A waveguide of width 2 with two bulges

x | 0 | 2 | 6 | 10 | 14 | 16
ceiling | 2 | 4 | 2 | 2 | 4 | 4
floor | 0 | 1 | 1 | 0 | 1 | 2

Two hard walls run straight between these heights, and level beyond them. Bound the eigenvalues λₙ of −∇² below the continuum.

Bounds are rounded outwards (lower ones down, upper ones up), and all levels with the potential V are rounded down. Gaps and percentages come from the printed numbers, and those over 300% keep two significant digits.

The continuum's edge is π²/4 = 2.467401. A cross-section of width w costs at least V = π²/w², so the lowest level of −f″ + Vf is a lower bound. Trial states f(x) times the local transverse ground state instead see W = V + (π²(a² + ab + b²)/3 + (a − b)²/4)/w², where a and b are the floor's and ceiling's slopes. So every level of −f″ + Wf is an upper bound (Born–Huang).

x | w | a, b | Ww²
0 to 2 | 2 to 3 | 1/2, 1 | 19π²/12 + 1/16 = 15.69
2 to 6 | 3 to 1 | 0, −1/2 | 13π²/12 + 1/16 = 10.75
6 to 10 | 1 to 2 | −1/4, 0 | 49π²/48 + 1/64 = 10.09
10 to 14 | 2 to 3 | 1/4, 1/2 | 55π²/48 + 1/64 = 11.32
14 to 16 | 3 to 2 | 1/2, 0 | 13π²/12 + 1/16 = 10.75

At the energy edge − κ², the solution that decays on the left starts with f′/f = κ. By Sturm, a level lies lower exactly if f has a node or ends with f′/f < −κ. In unit steps, integrate with each step's least V at κ = 1.1, and with its largest W at κ = 0.68. The integration carries unrounded values.

to x | w there | least V | f′/f | largest W | f′/f
1 | 5/2 | 1.579 | 0.697 | 3.922 | 1.327
2 | 3 | 1.097 | 0.303 | 2.510 | 0.823
3 | 5/2 | 1.097 | 0.101 | 1.721 | 0.266
4 | 2 | 1.579 | 0.359 | 2.689 | 0.679
5 | 3/2 | 2.467 | 0.983 | 4.780 | 1.616
6 | 1 | 4.386 | 1.740 | 10.755 | 2.953
7 | 5/4 | 6.317 | 2.243 | 10.091 | 2.844
8 | 3/2 | 4.386 | 1.781 | 6.458 | 2.119
9 | 7/4 | 3.223 | 1.422 | 4.485 | 1.595
10 | 2 | 2.467 | 1.132 | 3.295 | 1.176
11 | 9/4 | 1.950 | 0.881 | 2.831 | 0.948
12 | 5/2 | 1.579 | 0.652 | 2.237 | 0.618
13 | 11/4 | 1.305 | 0.426 | 1.812 | 0.248
14 | 3 | 1.097 | 0.176 | 1.497 | −0.283
15 | 5/2 | 1.097 | 0.005 | 1.721 | −0.869
16 | 2 | 1.579 | 0.295 | 2.689 | −1.073

The first ends above −1.1 with no node, so no level is below 1.257. The second ends below −0.68, so λ₁ ≤ 2.006. These and finer steps give these levels, where with V only the first is a bound:

step | levels with V | with W
1 | 1.441, 1.540, 2.105, 2.4200 | 1.997
1/4 | 1.544, 1.696, 2.252 | 1.809, 2.271
1/32 | 1.580, 1.753, 2.299 | 1.764, 2.187, 2.46395

Cutting off a lead 1.5 widths down with a Robin wall of coefficient κ leaves a tail that costs at least its threshold minus κ². So λₙ is at least the smaller of that and the cut region's n-th level, which finite elements bound by Lehmann–Goerisch. The same functions, with tails that decay at the rate κ, give upper bounds. Binding is the edge minus the upper bound.

n | κ | lower | upper | binding/edge | gap/binding
1 | 0.8492 | 1.74610 | 1.74611 | 29.2% | 0.0014%
2 | 0.6383 | 2.05983 | 2.05985 | 16.5% | 0.0049%
3 | 0.2303 | 2.41429 | 2.41431 | 2.15% | 0.038%

Neumann cuts at x = 0 and 16 leave level 4 at or above 3.058, so exactly three levels lie below the edge. Of the binding energies of the first three, in steps of 1/32, V gives 123%, 175% and 320%, and W gives 98%, 69% and 7%.